Density-matrix conditions for a seven-site cluster with 11 bonds in the attractive Hubbard model

The seven sites have one orbital each, and the 11 bonds are 1–2–3–4–5–6, 1–6, 2–5, 3–5, 3–7, 4–7 and 5–7. The Hamiltonian is H = −t Σ hᵢⱼ + U Σ nᵢ↑nᵢ↓, where hᵢⱼ = Σσ (c†ᵢσ cⱼσ + h.c.) hops along a bond. Here t = 1 and U = −2, so energies are in units of t.

We bound E₀, the lowest energy of this finite lattice model with four electrons and any spin, by minimizing ⟨H⟩ under conditions that every two-electron density matrix obeys. The dual solutions are verified in interval arithmetic.

Bounds are rounded outwards (lower ones down, upper ones up, after a tiny safety margin that can shift even round values). Gaps, gains and their percentages come from the printed numbers.

The one-electron levels are −3.474, −1.372, −0.253, 0.576, 1, 1.287 and 2.237, so four free electrons close a shell below a gap of 1.119. The best determinant found gives E₀ ≤ −10.9171 and a Lanczos vector of spin 0 over 441 determinants gives E₀ ≤ −11.1847, a correlation energy of 0.2676.

Averaged over spin rotations and the symmetry (4↔7), the one- and two-electron density matrices have 437 distinct entries, which fix ⟨H⟩ and are tied by ⟨Σnᵢ⟩ = 4 and ⟨c†c(Σnᵢ − 4)⟩ = 0. Condition D asks for ⟨A†A⟩ ≥ 0 for every combination A of products cc, which gives blocks of 28 singlet and 21 triplet pairs. Alone, it lets all 6 electron pairs take the ground state of two electrons with the one-body terms divided by 3. That energy is at least −3.0469 for a singlet and −1.6151 for a triplet, so E₀ ≥ 6×(−3.0469) = −18.2814. This puts 3.46 electrons in one orbital.

Q does the same for c†c†, and G for c†c less a constant, with 49 charge and 49 spin operators. T1 and T2 ask for ⟨A†A + AA†⟩ ≥ 0 with A made of ccc or of c†cc, in which three-electron terms cancel; T2 has 343 spin-½ and 147 spin-3/2 operators. Symmetry splits the blocks further.

conditions | largest block | seconds | E₀ ≥ | gap/correlation energy
DQ | 22 | 0.2 | −15.265 | 1525%
DG | 37 | 0.3 | −11.2079 | 8.7%
DQG | 37 | 0.3 | −11.2010 | 6.1%
DQG + T1 | 76 | 0.8 | −11.1979 | 4.9%
DQG + T2 terms within a bond | 57 | 0.5 | −11.2009 | 6.1%
DQG + T2 terms on any two sites | 99 | 0.6 | −11.1969 | 4.6%
DQG + T1 + T2 | 234 | 6.1 | −11.1855 | 0.30%

The optima found violate the missing conditions by these lowest eigenvalues, for A with a unit vector of coefficients over distinct products of spin orbitals.

optimum | Q (singlet, triplet) | G (charge, spin) | T1 (spin ½, 3/2) | T2 (spin ½, 3/2)
D | −0.84, −0.84 | −0.63, −3.5 | −0.92, −0.92 | −3.5, −3.5
DQ | imposed | −0.78, −1.5 | −0.27, −0.27 | −1.5, −1.5
DG | −0.010, ≥ 0 | imposed | −0.012, ≥ 0 | −0.016, −0.0042
DQG | imposed | imposed | −0.0035, ≥ 0 | −0.0056, −0.0028
DQG + T1 | imposed | imposed | imposed | −0.0031, −0.0020

A most violated T2 operator at the DQG optimum has 1%, 47% and 52% of its weight on one, two and three sites. Of the 0.0155 that T1 and T2 gain together, T1 alone brings 20% and T2 within bonds 1%. Taking one block out of DQG lowers its unrounded bound by 3.775 for G's spin block, 0.007 for Q's singlets, 0.006 for D's singlets, 0.006 for G's charge block and 0.003 for D's triplets, and by under 0.001 for Q's triplets. Some of the uncertified optimal moments compare with the symmetry-averaged trial state's as follows.

moment | DQ | DQG | all five | trial state
⟨n₁⟩ | 0.455 | 0.956 | 0.961 | 0.962
⟨n₂⟩ | 0.500 | 0.447 | 0.445 | 0.444
⟨n₃⟩ | 0.648 | 0.512 | 0.513 | 0.513
⟨n₄⟩ | 0.620 | 0.503 | 0.502 | 0.502
⟨n₅⟩ | 0.700 | 0.549 | 0.546 | 0.545
⟨n₁↑n₁↓⟩ | 0.660 | 0.306 | 0.308 | 0.308
⟨n₂↑n₂↓⟩ | 0.684 | 0.095 | 0.091 | 0.091
⟨n₃↑n₃↓⟩ | 0.860 | 0.094 | 0.092 | 0.092
⟨n₄↑n₄↓⟩ | 0.851 | 0.096 | 0.093 | 0.093
⟨n₅↑n₅↓⟩ | 0.918 | 0.105 | 0.098 | 0.098
⟨h₁₂⟩ | 0.184 | 1.053 | 1.057 | 1.058
⟨h₁₆⟩ | 0.159 | 1.292 | 1.298 | 1.299
⟨h₂₃⟩ | 0.410 | 0.410 | 0.407 | 0.407
⟨h₂₅⟩ | 0.401 | 0.682 | 0.676 | 0.676
⟨h₃₄⟩ | 0.467 | 0.944 | 0.948 | 0.948
⟨S₁·S₂⟩ | −0.011 | −0.088 | −0.089 | −0.090
⟨S₁·S₆⟩ | −0.009 | −0.121 | −0.122 | −0.122
⟨S₂·S₃⟩ | −0.036 | −0.015 | −0.015 | −0.015
⟨S₂·S₅⟩ | −0.036 | −0.037 | −0.038 | −0.038
natural occupation 1 | 1.469 | 1.973 | 1.975 | 1.975
natural occupation 2 | 0.531 | 1.888 | 1.892 | 1.894
natural occupation 3 | 0.531 | 0.065 | 0.065 | 0.064
natural occupation 4 | 0.487 | 0.040 | 0.038 | 0.038

As U varies, the first three rungs give these lower bounds.

U | best determinant | trial spin | E₀ ≤ | DQ | DG | DQG | last gap/correlation energy
−4 | −12.602 | 0 | −13.330 | −26.343 | −13.422 | −13.403 | 10%
1 | −9.1024 | 0 | −9.1642 | −9.251 | −9.1696 | −9.1680 | 6.1%
2 | −8.519 | 0 | −8.749 | −8.992 | −8.772 | −8.766 | 7.4%
4 | −7.490 | 0 | −8.155 | −8.712 | −8.233 | −8.218 | 9.5%
8 | −6.104 | 0 | −7.482 | −8.485 | −7.691 | −7.668 | 13%
16 | −5.093 | 0 | −6.901 | −8.336 | −7.281 | −7.259 | 20%